Raising a lower bound a few operators at a time: 8 electrons in 6 orbitals of hydrazoic acid with its N1–N2–N3 angle at 165°

Hydrazoic acid (HN₃, SMILES N=[N+]=[N-], with its heavy atoms numbered from the left), with its N1–N2–N3 angle set to 165°. It lies in the xy plane. Bond lengths in Å: N1–N2 1.19; N2–N3 1.12. We keep 8 electrons in 6 atom-centred combinations of RHF/6-31G orbitals, and freeze the other 14. They are 1 = sp(N3), 2 = p(N2), 3 = p(N3), 4 = pz(N2), 5 = pz(N3), 6 = pz(N1).

Let a_p and b_p remove an up and a down electron from orbital p, and E_pq = a_p†a_q + b_p†b_q. Then H = Σ h_pq E_pq + ½ Σ (pq|rs) (E_pq E_rs − δ_qr E_ps) is defined by these rounded integrals, with h_pq = h_qp and (pq|rs) = (qp|rs) = (rs|pq). Any others are set to zero. That can drop small repulsion integrals, apart from their mean field, which we add to h. With that and the rounding, this H is only a model of the active space. Energies are in millihartree.
h11 = −3838, h22 = −3551, h33 = −3692, h44 = −3618, h55 = −3709, h66 = −2542, h12 = −3, h13 = −2, h23 = −212, h45 = −163, h46 = −129, h56 = −24
(11|11) = 765, (11|22) = 334, (11|33) = 644, (11|44) = 337, (11|55) = 669, (11|66) = 197, (22|22) = 764, (22|33) = 394, (22|44) = 695, (22|55) = 382, (22|66) = 376, (33|33) = 687, (33|44) = 388, (33|55) = 637, (33|66) = 252, (44|44) = 789, (44|55) = 394, (44|66) = 378, (55|55) = 735, (55|66) = 219, (66|66) = 704
(12|12) = 3, (13|13) = 104, (14|14) = 3, (15|15) = 111, (23|23) = 6, (24|24) = 41, (26|26) = 2, (35|35) = 36, (36|36) = 4, (45|45) = 5, (46|46) = 5
(11|13) = −2, (11|23) = −4, (11|45) = −14, (11|46) = −6, (11|56) = 11, (22|13) = −3, (22|23) = −5, (22|45) = −9, (22|46) = −12, (22|56) = 5, (33|13) = 5, (33|45) = −6, (33|46) = −8, (33|56) = 12, (44|23) = −5, (44|45) = −10, (44|46) = −13, (44|56) = 4, (55|23) = 3, (55|45) = −6, (55|46) = −8, (55|56) = 13, (66|13) = 2, (66|23) = −24, (66|45) = −7, (66|46) = −6, (66|56) = 13
(12|13) = −7, (14|15) = −9, (15|16) = 2, (15|25) = 2, (15|35) = 2, (23|45) = 3, (24|26) = −2, (24|35) = 4, (26|36) = −2

E₀ is the lowest energy of this finite-basis H for 8 electrons with total spin 0. ⟨H⟩ is linear in the moments γ_pq = ⟨E_pq⟩ and Γ(pq|rs) = ⟨E_pq E_rs⟩ − δ_qr γ_ps, the spin-free one- and two-electron reduced density matrices (RDMs). As H is real, we can take the state to be real, with γ_pq = γ_qp and Γ(pq|rs) = Γ(rs|pq) = Γ(qp|sr). Minimizing ⟨H⟩ over all values of the moments that meet a chosen set of necessary conditions is a semidefinite program, and gives a lower bound (the variational 2-RDM method, or bootstrap).

Our operators are the excitations E_pq, the triplet excitations M_pq = √6 b_p†a_q, the singlet pairs S_pq = b_q a_p + b_p a_q, the triplet pairs T_pq = √6 a_q a_p, the hole pairs S† and T†, and c_p = √2 a_p and c†. The square roots only clear fractions. Averaging a state over all directions of its spin leaves γ and Γ unchanged, so we always do so, for trial states too. Then γ and Γ determine the averages of our operators' products. Normal ordering gives
⟨E_pq†E_rs⟩ = δ_pr γ_qs + Γ(qp|rs)
⟨T_pq†T_rs⟩ = Γ(pr|qs) − Γ(ps|qr)
For holes, add 2δ_pq w_rs + 2δ_rs w_pq − δ_ps w_rq − δ_rq w_ps to each Γ(pq|rs), where w = δ − γ.

The N-representability conditions that we impose are:
- Sum rules, two for the number of electrons and one for the total spin: Σ γ_pp = 8, Σ_r Γ(pq|rr) = 7γ_pq and Σ_r Γ(pr|rq) = −2γ_pq.
- Box bounds: 0 ≤ γ_pp ≤ 2, 0 ≤ Γ(pp|qq) ≤ 4, and any other γ is within ±1 and Γ within ±2.
- ⟨A†A⟩ ≥ 0 for each single operator A above.
- The square O†O has ⟨O†O⟩ ≥ 0 for every real combination O of the operators in a chosen basis, so that their moment matrix ⟨A†B⟩ is positive semidefinite. It has a block for each type of operator, and the constant 1 counts as type E. Complete blocks give the P (S, T), Q (S†, T†) and G (E, M) conditions.

This H is small enough to diagonalize, so we do that first. To make a trial state, we take the main kets of the exact lowest state, and optimize and round their amplitudes. This trial state, which we don't normalize, gives an upper bound. In its kets, pq creates the singlet pair a_p†b_q† + a_q†b_p†, and pp creates a_p†b_p†.
ψ = 50|11 23 45 66⟩ + 47|11 22 55 66⟩ − 43|11 23 44 56⟩ + 40|11 22 46 55⟩ + 39|11 22 45 66⟩ + 37|11 23 55 66⟩ + 35|11 23 46 55⟩ + 33|11 33 45 66⟩ − 32|11 33 44 56⟩ + 32|11 33 44 66⟩ − 31|11 22 44 56⟩ + 31|11 23 44 66⟩ + 18|11 22 44 66⟩ + 17|11 33 46 55⟩ + 17|11 33 55 66⟩ + 16|11 22 44 55⟩ + 15|11 23 44 55⟩ + 8|11 33 44 55⟩ + 4|11 24 35 66⟩ − 4|22 33 46 55⟩ − 4|22 33 55 66⟩ − 3|11 26 35 44⟩ + 3|22 33 44 56⟩ − 3|22 33 45 66⟩ − 3|23 44 55 66⟩ − 3|33 44 55 66⟩ − 2|11 22 33 66⟩ − 2|22 44 55 66⟩
Its energy is U ≈ −16930.020, and its correlation energy, counted from the determinant of its most occupied natural orbitals, is 93. The orbitals hold 1.99, 1.11, 0.89, 1.22, 1.26 and 1.51 electrons, each rounded separately. By the gap we mean U minus the lower bound, and by a gain or loss a rise or fall of the lower bound. We also solve with complete blocks beforehand, and use that bound and E₀ to judge our progress and decide when to stop.

We start from 42 operators, and add 23 by a quick search that, after each solve, takes the candidate with the highest estimated gain per operator. That gives this basis:
Complete blocks: S, S†
Block E: E15, E22, E23, E25, E33, E43, E44, E45, E54, E55, E66
Block T: T24, T25, T26, T34, T35, T36
Block T†: T14†, T15†, T16†, T34†, T35†, T36†
The bound is then −16978.4.

At each step we look for single operators or small groups that would rule out the current minimizer, and shortlist them, mainly by cheap estimates that use ψ. We try each candidate by solving again, and keep the one that raises the bound most per operator. Those that we show or work through are picked afterwards: the winner, and a sample that favours large gains and violations. Choices are made before rounding, and ties or very near ties are broken arbitrarily. Gains, losses and computed bounds follow from the rounded gaps, so a very small gain or loss shows as zero. Moments, matrix entries, weights and other diagnostics are each rounded from unrounded values, so they can disagree in the last digits, or show as zero when small. Numbers are computed in floating point unless they are called proved. Proved bounds are rounded outwards, and the windows between them come from the printed numbers, as do percentages. By the minimizer we mean the optimal moments, taken near their analytic centre if they aren't unique.

The dual solution is a certificate: it writes ⟨H⟩ as the bound plus nonnegative terms, such as weighted squares. A term's slack is its value in ψ, so the slacks add up to the gap and show where the bound, or ψ, falls short. In a tight certificate, an operator's square can therefore have a large weight only if the operator nearly annihilates ψ. A certificate's split into squares isn't unique, so squares that we quote in different places can come from different splits. If a square averages to −v at the minimizer, forcing it up to zero should raise the bound by about kv²/2, where k is its stiffness. A new operator often gains more than that, since it allows other squares too. One extra solve gives the stiffness of every square: 1/k = gᵀ(∇²Φ)⁻¹g, where g is the gradient of that average with respect to the independent moments, and Φ = −μ Σ log det is the interior-point solver's barrier, summed over the blocks and scalar inequalities, at the central path's point with μ = gap/200.

Step 1. The gap is 48.4. We try 30 candidates, and show 7.
The off-diagonal moments that lower the minimizer's energy most, relative to ψ, are Γ(13|13) = −0.08 (−0.04 in ψ; coefficient 104 in ⟨H⟩, counting every term with this moment), γ46 = 0.606 (0.593 in ψ; coefficient −258 in ⟨H⟩), Γ(24|35) = −0.30 (0.00 in ψ; coefficient 8 in ⟨H⟩) and Γ(33|56) = −0.59 (−0.50 in ψ; coefficient 24 in ⟨H⟩).
add | lowest eigenvector of the enlarged matrix | eigenvalue −v | eigenvector's square in ψ | k | kv²/2 | gain
E26 | 0.7 E25 − 0.7 E43 + 0.3 E26 + 0.2 E15 | −0.060 | 0.35 | 1.5 | <0.1 | 0.0
E32 | 0.6 E22 + 0.5 E32 − 0.4 E55 − 0.4 E33 + … | −0.16 | 0.073 | 140 | 1.8 | 15.7
E34, E52 | 0.6 E43 + 0.5 E52 − 0.5 E25 − 0.4 E34 + … | −0.21 | 0.16 | 95 | 2.1 | 2.0
E35 | 0.7 E25 − 0.5 E43 + 0.5 E35 + 0.08 E15 | −0.20 | 0.13 | 270 | 5.4 | 2.9
T14 | 0.6 T35 + 0.5 T36 − 0.5 T34 − 0.1 T14 + … | −0.047 | 0.23 | 31 | <0.1 | 0.1
T23†, T45† | 0.7 T23† + 0.7 T45† | −0.68 | 0.002 | 32 | 7.4 | 2.6
T24† | 0.7 T24† + 0.6 T34† + 0.4 T14† − 0.07 T16† + … | −0.43 | 0.042 | 0.25 | <0.1 | 6.9
We keep E32, which moves an electron from p(N2) to p(N3). The operator E32 − 1.1 E33 takes an electron from the antibonding combination of p(N2) and p(N3), φ2 − 1.1φ3 (where φ_p is orbital p), which holds only 0.06 electrons. So its square averages to only 0.18 in ψ, against 1.7 for E32 alone. The new certificate has E32 in the square of E33 − 0.82 E22 + 0.71 E23 − 0.5 E32 + …, with weight 92, and its cross terms with E32 supply −93 of the coefficient −424 of γ23 in ⟨H⟩.

Step 2. The gap is 32.7. We try 31 candidates.
Off the diagonal, the energy is lowered most by Γ(13|13) = −0.09 (−0.04 in ψ; coefficient 104 in ⟨H⟩), Γ(22|46) = 0.86 (0.70 in ψ; coefficient −24 in ⟨H⟩), Γ(12|31) = −0.70 (−0.94 in ψ; coefficient −14 in ⟨H⟩) and Γ(24|35) = −0.36 (0.00 in ψ; coefficient 8 in ⟨H⟩).
As a check, we then solve for each operator not yet in block E, with these gains: the constant → 4.0; E11 → 4.0; E12 → 1.4; E13 → 1.3; E14 → 0.0; E16 → 0.0; E21 → 0.0; E24 → 0.4; E26 → 0.0; E31 → 0.1; E34 → 0.6; E35 → 2.7; E36 → 0.5; E41 → 0.1; E42 → 1.3; E46 → 1.0; E51 → 0.1; E52 → 0.5; E53 → 1.7; E56 → 2.4; E61 → 0.1; E62 → 2.3; E63 → 0.1; E64 → 0.7; E65 → 0.1.
And for each not yet in block T: T12 → 0.0; T13 → 0.0; T14 → 0.3; T15 → 0.0; T16 → 0.0; T23 → 0.0; T45 → 0.0; T46 → 0.0; T56 → 0.0.
And for each not yet in block T†: T12† → 0.0; T13† → 0.0; T23† → 0.0; T24† → 0.7; T25† → 0.6; T26† → 1.3; T45† → 0.0; T46† → 0.0; T56† → 0.0.
The best of these is also the best of our candidates. We keep the constant.

Step 3. The gap is 28.72. We try 30 candidates, and show 11.
(a) The minimizer has Γ(25|34) = 0.43 (0.01 in ψ; coefficient 0 in ⟨H⟩). For A = E43, B = E42 and C = E25,
⟨A†A⟩ = γ33 + Γ(34|43) = 0.34
⟨A†B⟩ = γ23 + Γ(24|43) = 0.40, ⟨B†B⟩ = γ22 + Γ(24|42) = 0.43
⟨A†C⟩ = Γ(25|34) = 0.43, ⟨B†C⟩ = Γ(24|25) = −0.02, ⟨C†C⟩ = γ55 + Γ(25|52) = 0.55
So O = A − 0.7B − 0.6C has ⟨O†O⟩ = −0.34, against 0.24 in ψ.
Adding E42 would give the enlarged matrix the lowest eigenvalue −0.19, whose eigenvector's square has stiffness 35, which suggests a gain of 0.63. It gains 3.14.
(b) The minimizer has Γ(25|34) = 0.43 (0.01 in ψ; coefficient 0 in ⟨H⟩), γ33 = 0.92, γ55 = 1.25, Γ(25|35) = 0.04, Γ(25|52) = −0.70, Γ(34|43) = −0.58, Γ(34|53) = −0.30 and Γ(35|53) = −0.59. For O = E43 − 0.7 E25 + 0.7 E53,
⟨O†O⟩ = [γ33 + Γ(34|43)] + 0.49[γ55 + Γ(25|52)] + 0.49[γ33 + Γ(35|53)] − 1.4Γ(25|34) + 1.4Γ(34|53) − 0.98Γ(25|35) = 0.34 + 0.27 + 0.16 − 0.60 − 0.42 − 0.04 = −0.29, against 0.33 in ψ.
Adding E53 would give eigenvalue −0.15 and stiffness 410, so we expect 4.6. It gains 1.82.
(c) The minimizer has Γ(24|35) = −0.34 (0.00 in ψ; coefficient 8 in ⟨H⟩), Γ(22|33) = 0.71, Γ(23|32) = 0.61, Γ(44|55) = 1.32 and Γ(45|54) = −0.12. For O = T23 + 0.5 T45,
⟨O†O⟩ = [Γ(22|33) − Γ(23|32)] + 0.25[Γ(44|55) − Γ(45|54)] + [Γ(24|35) − Γ(25|34)] = 0.10 + 0.36 − 0.77 = −0.31, against 0.38 in ψ.
Adding T23 and T45 would give eigenvalue −0.25 and stiffness 55, so we expect 1.7. They gain 1.24, though neither helps alone.
Gains from other candidates: E26 → 0.00; E34 → 0.26; E35 → 1.48; E52 → 0.26; E64 → 0.54; E65 → 0.08; T23† and T45† → 2.93; T24† → 2.26.
We keep E42, which moves an electron from p(N2) to pz(N2). The operator E42 − 1.1 E43 takes an electron from the antibonding combination of p(N2) and p(N3), φ2 − 1.1φ3, which holds only 0.06 electrons. So its square averages to only 0.055 in ψ, against 0.45 for E42 alone. The new certificate has E42 in the square of E43 − 0.85 E42 − 0.22 E25, with weight 18.

Step 4. The gap is 25.58. We try 29 candidates, and show 7.
The minimizer has Γ(25|43) = −0.14 (−0.29 in ψ; coefficient 0 in ⟨H⟩), Γ(24|43) = −0.528 (−0.58 in ψ; coefficient 0 in ⟨H⟩), γ22 = 1.116, γ23 = 0.900, γ33 = 0.92, Γ(24|42) = −0.676, Γ(24|52) = −0.374, Γ(25|52) = −0.71 and Γ(34|43) = −0.58. For O = E42 − 0.7 E43 + 0.6 E52,
⟨O†O⟩ = [γ22 + Γ(24|42)] + 0.49[γ33 + Γ(34|43)] + 0.36[γ22 + Γ(25|52)] − 1.4[γ23 + Γ(24|43)] + 1.2Γ(24|52) − 0.84Γ(25|43) = 0.440 + 0.167 + 0.146 − 0.521 − 0.449 + 0.118 = −0.099, against 0.010 in ψ.
Adding E52 would give eigenvalue −0.062 and stiffness 540, so we expect 1.0. It gains 1.19.
Other candidates:
add | eigenvector | −v | in ψ | k | kv²/2 | gain
E12 | 0.7 E12 + 0.4 E32 + 0.3 E22 − 0.3 E55 + … | −0.10 | 0.033 | 0.71 | <0.01 | 0.89
E31 | 0.5 E22 + 0.5 E32 − 0.4 E66 − 0.2 E31 + … | −0.050 | 0.10 | 4.3 | 0.01 | 0.00
E56 | 0.5 E55 + 0.5 E56 − 0.4 E22 + 0.3 E23 + … | −0.18 | 0.066 | 25 | 0.41 | 2.57
E64 | 0.7 E64 − 0.4 E54 + 0.4 E55 − 0.3 E22 + … | −0.37 | 0.040 | 4.9 | 0.34 | 0.90
M46, M66 | 0.7 M66 + 0.7 M46 | −0.026 | 0.0061 | 2800 | 0.95 | 0.91
T24† | 0.7 T24† − 0.6 T36† + 0.2 T34† + 0.2 T14† + … | −0.44 | 0.045 | 0.28 | 0.03 | 1.89
We keep E56, which moves an electron from pz(N1) to pz(N3). The new certificate has E56 in the square of E66 + 0.78 E22 − 0.33 E56 − 0.24 E55 − 3.03 + …, with weight 27, and its cross terms with E56 supply 4.2 of the coefficient 26 of Γ(55|56) in ⟨H⟩.

Step 5. The gap is 23.01. We try 30 candidates, and show 12.
Terms with most slack, taking at most one from each block: the square of E44 + 0.83 E22 + 0.55 E66 − 2.69 + … with weight 283 has 5; the square of S24† − 0.73 S35† − 0.51 S25† + 0.46 S34† + … with weight 51 has 3.9.
(a) The minimizer has Γ(45|56) = −1.02 (−0.88 in ψ; coefficient 0 in ⟨H⟩) and Γ(46|55) = 1.00 (0.90 in ψ; coefficient −16 in ⟨H⟩). For A = T45† and B = T56†,
⟨A†A⟩ = 6 − 3γ44 − 3γ55 + Γ(44|55) − Γ(45|54) = 0
⟨A†B⟩ = 3γ46 + Γ(45|56) − Γ(46|55) = −0.21, ⟨B†B⟩ = 6 − 3γ55 − 3γ66 + Γ(55|66) − Γ(56|65) = 0.04
So O = A + 0.9B has ⟨O†O⟩ = −0.35, against 0.007 in ψ.
Adding T45† and T56† would give eigenvalue −0.19 and stiffness 21, so we expect 0.38. They gain 0.44, though neither helps alone.
(b) The minimizer has Γ(45|56) = −1.02 (−0.88 in ψ; coefficient 0 in ⟨H⟩), γ55 = 1.26, Γ(45|54) = −0.13 and Γ(56|65) = −0.49. For O = E65 + 0.8 E45,
⟨O†O⟩ = [γ55 + Γ(56|65)] + 0.64[γ55 + Γ(45|54)] + 1.6Γ(45|56) = 0.770 + 0.723 − 1.632 = −0.139, against 0.037 in ψ.
Adding E65 would give eigenvalue −0.12 and stiffness 81, so we expect 0.58. It gains 0.87.
(c) The minimizer has Γ(13|44) = −0.15 (0.00 in ψ; coefficient 0 in ⟨H⟩) and Γ(14|43) = 0.13 (0.00 in ψ; coefficient 0 in ⟨H⟩). For A = T14†, B = T24† and C = T34†,
⟨A†A⟩ = 6 − 3γ11 − 3γ44 + Γ(11|44) − Γ(14|41) = 0.02
⟨A†B⟩ = −3γ12 + Γ(12|44) − Γ(14|42) = −0.05, ⟨B†B⟩ = 6 − 3γ22 − 3γ44 + Γ(22|44) − Γ(24|42) = 0.89
⟨A†C⟩ = −3γ13 + Γ(13|44) − Γ(14|43) = −0.15, ⟨B†C⟩ = −3γ23 + Γ(23|44) − Γ(24|43) = −1.09, ⟨C†C⟩ = 6 − 3γ33 − 3γ44 + Γ(33|44) − Γ(34|43) = 1.37
So O = A + 0.7B + 0.6C has ⟨O†O⟩ = −0.22, against 0.054 in ψ.
Adding T24† would give eigenvalue −0.16 and stiffness 0.11, so we expect less than 0.01. It gains 1.24.
Gains from other candidates: E13 → 0.94; E36 → 0.11; E46 → 1.00; E53 → 0.02; E64 → 1.15; M22 and M33 → 0.72; M46 and M66 → 1.08; T45 and T56 → 0.32; T26† → 0.26.
We keep T24†, which puts a triplet pair into p(N2) and pz(N2). The operator T24† + 0.9 T34† puts an electron into the bonding combination of p(N2) and p(N3), φ2 + 0.9φ3, which already holds 1.95 electrons. So its square averages to only 0.11 in ψ, against 0.93 for T24† alone. The new certificate has T24† in the square of T34† + 0.66 T24† + 0.56 T35† + …, with weight 13.

Step 6. The gap is 21.77. We try 29 candidates, and show 7.
Slack in each block or other part of the certificate, leaving out any that rounds to zero: single operators 0.6, E 7.7, S 2.4, S† 9.5, T 0.6, T† 1.0.
Off the diagonal, the energy is lowered most by Γ(35|35) = −0.06 (0.00 in ψ; coefficient 36 in ⟨H⟩), Γ(13|13) = −0.060 (−0.043 in ψ; coefficient 104 in ⟨H⟩) and γ46 = 0.599 (0.593 in ψ; coefficient −258 in ⟨H⟩).
The minimizer has Γ(15|52) = −0.07 (0.00 in ψ; coefficient 4 in ⟨H⟩) and Γ(15|63) = 0.08 (0.00 in ψ; coefficient 0 in ⟨H⟩). For A = E15, B = E25 and C = E36,
⟨A†A⟩ = γ55 + Γ(15|51) = 0.009
⟨A†B⟩ = Γ(15|52) = −0.071, ⟨B†B⟩ = γ55 + Γ(25|52) = 0.54
⟨A†C⟩ = Γ(15|63) = 0.078, ⟨B†C⟩ = Γ(25|63) = 0.14, ⟨C†C⟩ = γ66 + Γ(36|63) = 0.83
So O = A + 0.2B − 0.1C has ⟨O†O⟩ = −0.011, against 0.026 in ψ.
Adding E36 would give eigenvalue −0.012 and stiffness 82, so we expect 0.01. It gains 0.16.
Other candidates:
add | eigenvector | −v | in ψ | k | kv²/2 | gain
E13 | 0.7 E13 − 0.5 E22 + 0.3 E55 + 0.2 E44 + … | −0.22 | 0.023 | 37 | 0.90 | 0.98
E64 | 0.7 E64 + 0.4 E22 − 0.4 E54 − 0.4 E55 + … | −0.094 | 0.029 | 60 | 0.27 | 1.68
E65 | 0.6 E65 + 0.6 E45 − 0.3 E32 + 0.2 E66 + … | −0.12 | 0.019 | 180 | 1.3 | 1.82
T12†, T23† | 0.7 T12† + 0.7 T23† | −0.42 | 0.003 | 14 | 1.2 | 0.87
T12†, T23†, T45† | 0.7 T23† + 0.6 T12† + 0.3 T45† | −0.47 | 0.003 | 13 | 1.4 | 1.43
T26† | 0.6 T26† + 0.5 T16† + 0.5 T24† − 0.2 T34† + … | −0.27 | 0.020 | 0.10 | <0.01 | 0.33
We keep E65, which moves an electron from pz(N3) to pz(N1). The operator E65 + 0.8 E45 puts an electron into the bonding combination of pz(N1) and pz(N2), φ6 + 0.8φ4, which already holds 1.98 electrons. So its square averages to only 0.037 in ψ, against 0.74 for E65 alone. The new certificate has E65 in the square of E66 + 0.92 E44 + 0.89 E65 + 0.64 E45 + 0.46 E55 − 3.83 + …, with weight 19, and its cross terms with E65 supply 15 of the coefficient 26 of Γ(55|56) in ⟨H⟩.

Step 7. The gap is 19.95. We try 30 candidates, and show 8.
The minimizer has Γ(13|22) = 0.18 (0.00 in ψ; coefficient −6 in ⟨H⟩), Γ(13|55) = −0.12 (0.00 in ψ; coefficient 0 in ⟨H⟩), γ22 = 1.11, γ33 = 0.90, γ55 = 1.27, Γ(13|31) = −0.89, Γ(22|22) = 0.49, Γ(22|55) = 1.51 and Γ(55|55) = 0.68. For O = E13 − 0.4 E22 + 0.4 E55,
⟨O†O⟩ = [γ33 + Γ(13|31)] + 0.16[γ22 + Γ(22|22)] + 0.16[γ55 + Γ(55|55)] − 0.8Γ(13|22) + 0.8Γ(13|55) − 0.32Γ(22|55) = 0.010 + 0.256 + 0.312 − 0.144 − 0.096 − 0.483 = −0.145, against 0.094 in ψ.
Adding E13 would give eigenvalue −0.25 and stiffness 20, so we expect 0.63. It gains 1.13.
Other candidates:
add | eigenvector | −v | in ψ | k | kv²/2 | gain
E31 | 0.7 E22 + 0.3 E32 − 0.3 E23 − 0.2 E31 + … | −0.062 | 0.089 | 6.9 | 0.01 | 0.25
E46 | 0.6 E46 + 0.4 E56 − 0.4 E22 − 0.3 E65 + … | −0.047 | 0.015 | 450 | 0.50 | 2.15
E61 | 0.6 E43 + 0.5 E15 − 0.5 E42 + 0.1 E61 + … | −0.0057 | 0.035 | 7.8 | <0.01 | 0.00
E63 | 0.8 E43 − 0.4 E42 + 0.4 E63 + 0.2 E15 + … | −0.0069 | 0.038 | 1.7 | <0.01 | 0.00
E64 | 0.7 E64 − 0.5 E54 + 0.3 E45 + 0.3 E55 + … | −0.043 | 0.013 | 1700 | 1.6 | 2.50
T14 | 0.7 T34 − 0.6 T25 − 0.4 T36 + 0.06 T14 + … | −0.012 | 0.068 | 4.8 | <0.01 | 0.00
T12†, T23† | 0.7 T12† + 0.7 T23† | −0.44 | 0.003 | 15 | 1.5 | 0.94
We keep E64, which moves an electron from pz(N2) to pz(N1). The operator E64 − 0.8 E54 puts an electron into the combination of orbitals φ6 − 0.8φ5, which already holds 1.94 electrons. So its square averages to only 0.11 in ψ, against 0.69 for E64 alone. The new certificate has E64 in the square of E66 + 0.95 E44 + 0.79 E54 − 0.5 E64 − 2.75 + …, with weight 61.

Step 8. The gap is 17.45. We try 29 candidates, and show 9.
(a) The minimizer has Γ(25|34) = 0.19 (0.01 in ψ; coefficient 0 in ⟨H⟩) and Γ(24|35) = −0.16 (0.00 in ψ; coefficient 8 in ⟨H⟩). For A = E25, B = E43, C = E35 and D = E42,
⟨A†A⟩ = γ55 + Γ(25|52) = 0.56
⟨A†B⟩ = Γ(25|34) = 0.19, ⟨B†B⟩ = γ33 + Γ(34|43) = 0.34
⟨A†C⟩ = Γ(25|53) = −0.57, ⟨B†C⟩ = Γ(34|35) = 0.01, ⟨C†C⟩ = γ55 + Γ(35|53) = 0.67
⟨A†D⟩ = Γ(24|25) = 0.00, ⟨B†D⟩ = γ23 + Γ(24|43) = 0.34, ⟨C†D⟩ = Γ(24|35) = −0.16, ⟨D†D⟩ = γ22 + Γ(24|42) = 0.43
So O = A − B + 0.8C + 0.8D has ⟨O†O⟩ = −0.45, against 0.10 in ψ.
Adding E35 would give eigenvalue −0.14 and stiffness 150, so we expect 1.5. It gains 0.94.
(b) The minimizer has Γ(13|22) = 0.17 (0.00 in ψ; coefficient −6 in ⟨H⟩), Γ(13|55) = −0.13 (0.00 in ψ; coefficient 0 in ⟨H⟩), γ22 = 1.11, γ33 = 0.90, γ55 = 1.26, Γ(13|31) = −0.89, Γ(22|22) = 0.48, Γ(22|55) = 1.49 and Γ(55|55) = 0.68. For O = E13 − 0.4 E22 + 0.4 E55,
⟨O†O⟩ = [γ33 + Γ(13|31)] + 0.16[γ22 + Γ(22|22)] + 0.16[γ55 + Γ(55|55)] − 0.8Γ(13|22) + 0.8Γ(13|55) − 0.32Γ(22|55) = 0.010 + 0.254 + 0.310 − 0.136 − 0.104 − 0.477 = −0.143, against 0.094 in ψ.
Adding E13 would give eigenvalue −0.24 and stiffness 28, so we expect 0.81. It gains 0.96.
Gains from other candidates: E12 → 0.83; E41 → 0.13; E46 → 0.83; E53 → 0.85; M22 and M33 → 1.25; T14 → 0.03; T26† → 0.67.
We keep E13, which moves an electron from p(N3) to sp(N3). Since E13 puts an electron into the nearly full sp(N3), it nearly annihilates ψ, and its square averages to only 0.0047 there. The new certificate has E13 in the square of E66 + 0.84 E65 + 0.62 E13 + 0.57 E33 − 3.2 + …, with weight 9.4, and its cross terms with E13 supply 6.6 of the coefficient 10 of Γ(13|33) in ⟨H⟩.

Step 9. The gap is 16.49. We try 29 candidates, and show 11.
(a) The minimizer has Γ(25|34) = 0.19 (0.01 in ψ; coefficient 0 in ⟨H⟩) and Γ(24|35) = −0.15 (0.00 in ψ; coefficient 8 in ⟨H⟩). For A = E25, B = E43, C = E35 and D = E42,
⟨A†A⟩ = γ55 + Γ(25|52) = 0.56
⟨A†B⟩ = Γ(25|34) = 0.19, ⟨B†B⟩ = γ33 + Γ(34|43) = 0.34
⟨A†C⟩ = Γ(25|53) = −0.57, ⟨B†C⟩ = Γ(34|35) = 0.01, ⟨C†C⟩ = γ55 + Γ(35|53) = 0.67
⟨A†D⟩ = Γ(24|25) = −0.01, ⟨B†D⟩ = γ23 + Γ(24|43) = 0.34, ⟨C†D⟩ = Γ(24|35) = −0.15, ⟨D†D⟩ = γ22 + Γ(24|42) = 0.42
So O = A − B + 0.8C + 0.8D has ⟨O†O⟩ = −0.46, against 0.10 in ψ.
Adding E35 would give eigenvalue −0.14 and stiffness 160, so we expect 1.6. It gains 1.05.
(b) The minimizer has Γ(16|62) = 0.05 (0.00 in ψ; coefficient 0 in ⟨H⟩) and Γ(12|66) = −0.05 (0.00 in ψ; coefficient 0 in ⟨H⟩). For A = T16†, B = T26† and C = T34†,
⟨A†A⟩ = 6 − 3γ11 − 3γ66 + Γ(11|66) − Γ(16|61) = 0.01
⟨A†B⟩ = −3γ12 + Γ(12|66) − Γ(16|62) = −0.11, ⟨B†B⟩ = 6 − 3γ22 − 3γ66 + Γ(22|66) − Γ(26|62) = 0.66
⟨A†C⟩ = Γ(13|64) − Γ(14|63) = 0.04, ⟨B†C⟩ = Γ(23|64) − Γ(24|63) = 0.97, ⟨C†C⟩ = 6 − 3γ33 − 3γ44 + Γ(33|44) − Γ(34|43) = 1.37
So O = A + 0.9B − 0.6C has ⟨O†O⟩ = −0.26, against 0.086 in ψ.
Adding T26† would give eigenvalue −0.17 and stiffness 1.9, so we expect 0.03. It gains 0.86.
Gains from other candidates: E21 → 0.05; E24 → 0.11; E46 → 0.80; E52 → 0.51; M22 and M33 → 1.27; M46 and M66 → 0.70; T23 and T45 → 0.29; T23† and T45† → 1.09; T25† → 0.62.
We keep E35, which moves an electron from pz(N3) to p(N3). To see why E25 and E35 go together, note that E25|11 23 46 55⟩ = −E35|11 22 46 55⟩. These kets have amplitudes 35 and 40 in ψ, so they cancel in E25 + 0.88 E35. Its square averages to 0.066 in ψ, against 0.56 for E25 alone. The new certificate has E35 in the square of E43 − E25 − 0.82 E42 − 0.78 E35 + …, with weight 2.4, and its cross terms with E35 supply 3.2 of the coefficient 8 of Γ(24|35) in ⟨H⟩.

Step 10. The gap is 15.44. We try 28 candidates, and show 9.
Slack by part: single operators 0.7, E 4.4, S 0.8, S† 8.3, T 0.7, T† 0.5.
Off the diagonal, the energy is lowered most by Γ(35|35) = −0.06 (0.00 in ψ; coefficient 36 in ⟨H⟩), Γ(24|24) = −0.033 (−0.002 in ψ; coefficient 41 in ⟨H⟩), Γ(35|53) = −0.585 (−0.558 in ψ; coefficient 36 in ⟨H⟩) and Γ(13|13) = −0.051 (−0.043 in ψ; coefficient 104 in ⟨H⟩).
add | eigenvector | −v | in ψ | k | kv²/2 | gain
E16 | 0.6 E16 − 0.4 E43 + 0.4 E25 + 0.3 E42 + … | −0.0047 | 0.018 | 0.10 | <0.01 | 0.00
E34 | 0.5 E15 + 0.5 E25 + 0.5 E35 − 0.1 E34 + … | −0.0043 | 0.023 | 1400 | 0.01 | 0.04
E46 | 0.5 E46 + 0.4 E56 − 0.4 E23 − 0.4 E33 + … | −0.045 | 0.010 | 630 | 0.64 | 0.79
E53 | 0.7 E53 + 0.7 E42 + 0.2 E35 + 0.2 E25 + … | −0.038 | 0.0050 | 1200 | 0.87 | 0.99
E62 | 0.6 E42 − 0.5 E43 + 0.5 E25 + 0.2 E62 + … | −0.0028 | 0.024 | 2.0 | <0.01 | 0.00
M22, M23 | 0.8 M23 − 0.5 M22 | −0.031 | 0.036 | 510 | 0.25 | 0.22
M22, M33 | 0.7 M22 + 0.7 M33 | −0.071 | 0.0069 | 830 | 2.1 | 1.54
T25† | 0.7 T25† − 0.5 T15† − 0.3 T34† + 0.3 T35† + … | −0.075 | 0.0067 | 0.19 | <0.01 | 0.62
T26† | 0.7 T26† − 0.6 T34† − 0.4 T35† + 0.2 T16† + … | −0.13 | 0.012 | 4.9 | 0.04 | 0.69
We keep E53, which moves an electron from p(N3) to pz(N3). Note that E53|11 23 45 66⟩ = −E42|11 22 55 66⟩ and E53|11 24 35 66⟩ = 2 E42|11 22 55 66⟩. In ψ, |11 23 45 66⟩, |11 24 35 66⟩ and |11 22 55 66⟩ have amplitudes 50, 4 and 47, so they cancel in E53 + 0.89 E42. Its square averages to 0.0047 in ψ, against 0.33 for E53 alone. The new certificate has E53 in the square of E53 + 0.8 E42 + 0.18 E35 + 0.16 E25 + …, with weight 29, and its cross terms with E53 supply 11 of the coefficient 36 of Γ(35|35) in ⟨H⟩.

Step 11. The gap is 14.45. We try 27 candidates, and show 9.
Terms with most slack: the square of S24† − 0.68 S36† − 0.59 S25† − 0.54 S35† + … with weight 36 has 2.5; the square of E22 + 0.99 E44 + 0.6 E66 − 2.76 + … with weight 220 has 2.4; the square of T34† + 0.75 T35† + 0.68 T24† − 0.26 T36† + … with weight 25 has 0.6.
add | eigenvector | −v | in ψ | k | kv²/2 | gain
E14 | 0.6 E53 − 0.6 E14 + 0.4 E42 + 0.1 E35 + … | −0.010 | 0.0054 | 490 | 0.02 | 0.04
E16 | 0.7 E16 + 0.4 E15 + 0.3 E25 + 0.3 E35 + … | −0.0046 | 0.010 | 0.15 | <0.01 | 0.00
E46 | 0.5 E46 + 0.4 E56 − 0.4 E23 − 0.4 E33 + … | −0.060 | 0.011 | 520 | 0.94 | 0.92
E52 | 0.7 E53 − 0.5 E52 + 0.4 E43 − 0.2 E42 + … | −0.035 | 0.010 | 690 | 0.42 | 0.65
E63 | 0.7 E63 + 0.5 E42 + 0.3 E43 + 0.3 E53 + … | −0.053 | 0.0091 | 30 | 0.04 | 0.74
M22, M33 | 0.7 M33 + 0.7 M22 | −0.049 | 0.0069 | 890 | 1.1 | 0.89
M46, M66 | 0.7 M66 + 0.7 M46 | −0.018 | 0.0039 | 4200 | 0.68 | 0.74
T25† | 0.6 T25† − 0.5 T15† + 0.3 T35† + 0.3 T14† + … | −0.078 | 0.0085 | 0.070 | <0.01 | 0.33
T26† | 0.7 T26† − 0.5 T34† − 0.3 T35† + 0.2 T24† + … | −0.14 | 0.015 | 0.46 | <0.01 | 0.60
We keep E46, which moves an electron from pz(N1) to pz(N2). Note that E46|11 23 45 66⟩ = −0.5 E44|11 23 44 56⟩. These kets have amplitudes 50 and −43 in ψ, so they cancel in E46 − 0.58 E44. Its square averages to 0.50 in ψ, against 1.0 for E46 alone. The new certificate has E46 in the square of E44 − 0.84 E46 + 0.65 E64 − 0.9 + …, with weight 29.

Step 12. The gap is 13.53. We try 27 candidates, and show 9.
(a) The minimizer has Γ(35|53) = −0.608 (−0.56 in ψ; coefficient 36 in ⟨H⟩), Γ(25|53) = −0.565 (−0.591 in ψ; coefficient 0 in ⟨H⟩), γ22 = 1.11, γ23 = 0.925, γ33 = 0.901, Γ(25|43) = −0.251, Γ(25|52) = −0.67, Γ(34|43) = −0.54 and Γ(34|53) = −0.308. For O = E53 − 0.5 E52 + 0.4 E43,
⟨O†O⟩ = [γ33 + Γ(35|53)] + 0.25[γ22 + Γ(25|52)] + 0.16[γ33 + Γ(34|43)] − [γ23 + Γ(25|53)] + 0.8Γ(34|53) − 0.4Γ(25|43) = 0.293 + 0.110 + 0.058 − 0.360 − 0.246 + 0.100 = −0.045, against 0.0068 in ψ.
Adding E52 would give eigenvalue −0.043 and stiffness 710, so we expect 0.66. It gains 1.19.
(b) The minimizer has Γ(12|55) = 0.04 (0.00 in ψ; coefficient 0 in ⟨H⟩) and Γ(15|52) = −0.032 (0.000 in ψ; coefficient 4 in ⟨H⟩). For A = T25†, B = T15†, C = T24† and D = T35†,
⟨A†A⟩ = 6 − 3γ22 − 3γ55 + Γ(22|55) − Γ(25|52) = 1.06
⟨A†B⟩ = −3γ12 + Γ(12|55) − Γ(15|52) = 0.039, ⟨B†B⟩ = 6 − 3γ11 − 3γ55 + Γ(11|55) − Γ(15|51) = 0.00
⟨A†C⟩ = −3γ45 + Γ(22|45) − Γ(24|52) = −0.95, ⟨B†C⟩ = Γ(12|54) − Γ(14|52) = 0.01, ⟨C†C⟩ = 6 − 3γ22 − 3γ44 + Γ(22|44) − Γ(24|42) = 0.95
⟨A†D⟩ = −3γ23 + Γ(23|55) − Γ(25|53) = −1.06, ⟨B†D⟩ = −3γ13 + Γ(13|55) − Γ(15|53) = 0.02, ⟨C†D⟩ = Γ(23|45) − Γ(25|43) = 0.75, ⟨D†D⟩ = 6 − 3γ33 − 3γ55 + Γ(33|55) − Γ(35|53) = 1.16
So O = A − 0.8B + 0.5C + 0.5D has ⟨O†O⟩ = −0.13, against 0.019 in ψ.
Adding T25† would give eigenvalue −0.072 and stiffness 0.89, so we expect less than 0.01. It gains 0.40.
Gains from other candidates: E14 → 0.04; E16 → 0.00; E31 → 0.08; E34 → 0.09; E63 → 0.13; M22, M23 and M65 → 0.37; M22 and M33 → 1.54.
We keep E52, which moves an electron from p(N2) to pz(N3).

Step 13. The gap is 12.34. We try 23 candidates, and show 10.
add | eigenvector | −v | in ψ | k | kv²/2 | gain
E12 | 0.7 E12 − 0.6 E13 + 0.2 E46 − 0.2 E55 + … | −0.031 | 0.0085 | 1.1 | <0.01 | 0.61
E34 | 0.6 E15 + 0.5 E35 + 0.5 E25 − 0.1 E34 + … | −0.0086 | 0.019 | 1600 | 0.06 | 0.17
E61 | 0.8 E15 + 0.4 E25 + 0.4 E35 + 0.05 E61 + … | −0.0015 | 0.014 | 16 | <0.01 | 0.00
E63 | 0.6 E43 + 0.4 E53 − 0.4 E52 + 0.4 E63 + … | −0.0038 | 0.0048 | 3.2 | <0.01 | 0.02
M22, M33 | 0.7 M33 + 0.7 M22 | −0.044 | 0.0069 | 1000 | 1.0 | 0.77
M46, M66 | 0.7 M66 + 0.7 M46 | −0.015 | 0.0041 | 3400 | 0.38 | 0.34
M54, M55, M56 | 0.7 M54 − 0.6 M56 − 0.4 M55 | −0.0073 | 0.021 | 540 | 0.01 | 0.01
T12†, T13† | 0.7 T12† + 0.7 T13† | −0.064 | 0.0001 | 440 | 0.90 | 0.75
T25† | 0.6 T25† + 0.6 T16† + 0.3 T14† − 0.3 T15† + … | −0.064 | 0.015 | 0.025 | <0.01 | 0.03
T26† | 0.6 T26† + 0.4 T16† + 0.4 T24† + 0.4 T14† + … | −0.032 | 0.0063 | 0.059 | <0.01 | 0.04
We keep E12, which moves an electron from p(N2) to sp(N3). Since E12 puts an electron into the nearly full sp(N3), it nearly annihilates ψ, and its square averages to only 0.0045 there. The new certificate has E12 in the square of E12 − 0.99 E13 + 0.36 E22 − 0.48 + …, with weight 17.

Step 14. The gap is 11.73. We try 39 candidates, and show 7.
Gains from some candidates: E21 → 0.23; E24, E34 and E36 → 0.58; E31 → 0.26; E62 and E63 → 0.29; M22 and M33 → 0.51; M23, M33 and M45 → 0.00; T26† → 0.06.
A larger group can help where its members can't. So when progress is slow, we may also add many of a block's operators at once, and repeatedly drop those that the certificate needs least. Of the groups along the way that are small enough for one step (never over 14) and keep over 15% of the gain that the pruning starts with, we take the one that gains most per operator. Blocks that are hardly violated or lack fewer than four operators are left out. A dash means that the operators added gain too little to be worth pruning, or that pruning left no such group.
block | lowest eigenvalue if complete | missing operators | gain from all | group left by pruning | its gain | per operator
E | −0.045 | 14 | 1.60 | E34, E36 | 0.51 | 0.26
M | −0.093 | 36 | 3.43 | M22, M23, M32, M44, M45, M54, M55, M56, M64, M65, M66 | 2.90 | 0.26
T† | −0.042 | 8 | 1.50 | T25†, T26† | 0.54 | 0.27
We keep T25† and T26†.

In tables, O combines the new operators, and perhaps some already in the basis, so that its square has a negative average at the minimizer.

Step 15, showing only what we keep:
step | gap | add | O | ⟨O†O⟩ | in ψ | gain
15 | 11.19 | E31 | E13 − 0.9 E12 + 0.1 E31 | −0.010 | 0.0016 | 0.31

Step 16. The gap is 10.88. We try 36 candidates, and show 5.
Slack by part: single operators 0.6, E 4.0, S 0.4, S† 5.4, T† 0.5.
Off the diagonal, the energy is lowered most by Γ(24|42) = −0.71 (−0.66 in ψ; coefficient 41 in ⟨H⟩), Γ(35|53) = −0.60 (−0.56 in ψ; coefficient 36 in ⟨H⟩) and Γ(24|24) = −0.032 (−0.002 in ψ; coefficient 41 in ⟨H⟩).
Gains from some candidates: E24, E26, E34 and E36 → 0.99; E34 and E36 → 0.26; E62 → 0.07; T12†, T13† and T45† → 0.15; T45† and T46† → 0.09.
We again try pruning whole blocks.
block | lowest eigenvalue if complete | missing operators | gain from all | group left by pruning | its gain | per operator
E | −0.035 | 13 | 1.16 | E24, E26, E34, E36 | 0.99 | 0.25
M | −0.075 | 36 | 3.30 | M22, M23, M32, M44, M45, M54, M55, M56, M64, M65, M66 | 2.91 | 0.26
T† | −0.026 | 6 | 0.73 | T45†, T46†, T56† | 0.44 | 0.15
We keep M22, M23, M32, M44, M45, M54, M55, M56, M64, M65 and M66.

At step 15 we also tried adding many operators at once and pruning them, but got no better small group. With 27 operators added, the bound is −16937.99 and the gap is 7.97. We stop here to keep the program small.

To judge what completing one block would gain, we can add up kv²/2 over the negative eigenvectors that it would have at the last minimizer:
block | lowest eigenvalue | Σ kv²/2 | gain
E | −0.021 | <0.01 | 1.16
M | −0.032 | 0.19 | 0.39
T | 0.014 | 0 | 0.00
T† | −0.031 | <0.01 | 0.60
Completing every block, which gives all of P, Q and G, would leave a gap of 5.45. Adding the T1 and T2 conditions as well, ⟨O†O + OO†⟩ ≥ 0 for every cubic O, would leave 1.262.

To see which of the first 15 choices still matter, we take each out of the final basis in turn:
operators | gain when added | loss if removed now
E32 | 15.7 | 9.07
1 | 4.0 | 0.95
E42 | 3.14 | 0.38
E56 | 2.57 | 1.02
T24† | 1.24 | 0.86
E65 | 1.82 | 0.50
E64 | 2.50 | 0.51
E13 | 0.96 | 0.11
E35 | 1.05 | 0.26
E53 | 0.99 | 0.62
E46 | 0.92 | 0.48
E52 | 1.19 | 0.79
E12 | 0.61 | 0.11
T25†, T26† | 0.54 | 0.76
E31 | 0.31 | 0.14

The sum-of-squares certificate for the conditions that we chose, rounded to rational numbers and verified in exact arithmetic, proves E₀ ≥ −16938.00. These are some of its main squares:
weight | operator | slack
208 | E22 + 0.9 E44 + 0.53 E66 − 2.32 + … | 1.6
55 | S44† + 0.71 S46† − 0.45 S56† + 0.37 S55† + … | 0.5
54 | E55 + 0.61 E45 + 0.5 E44 − 1.79 + … | 0.4
48 | T34† − 0.44 T25† + 0.32 T35† + 0.25 T24† + … | 0.4
35 | M44 + 0.86 M66 + 0.81 M55 − 0.54 M23 + … | 0.5
31 | S23† + 0.79 S22† + 0.55 S33† − 0.08 S46† + … | 0.3

With the trial state, we have proved −16938.00 ≤ E₀ ≤ −16930.01, a window of 7.99, or 8.6% of ψ's correlation energy. Our earlier diagonalization gave E₀ ≈ −16930.84, so the lower bound is off by 7.16 and the upper by 0.83.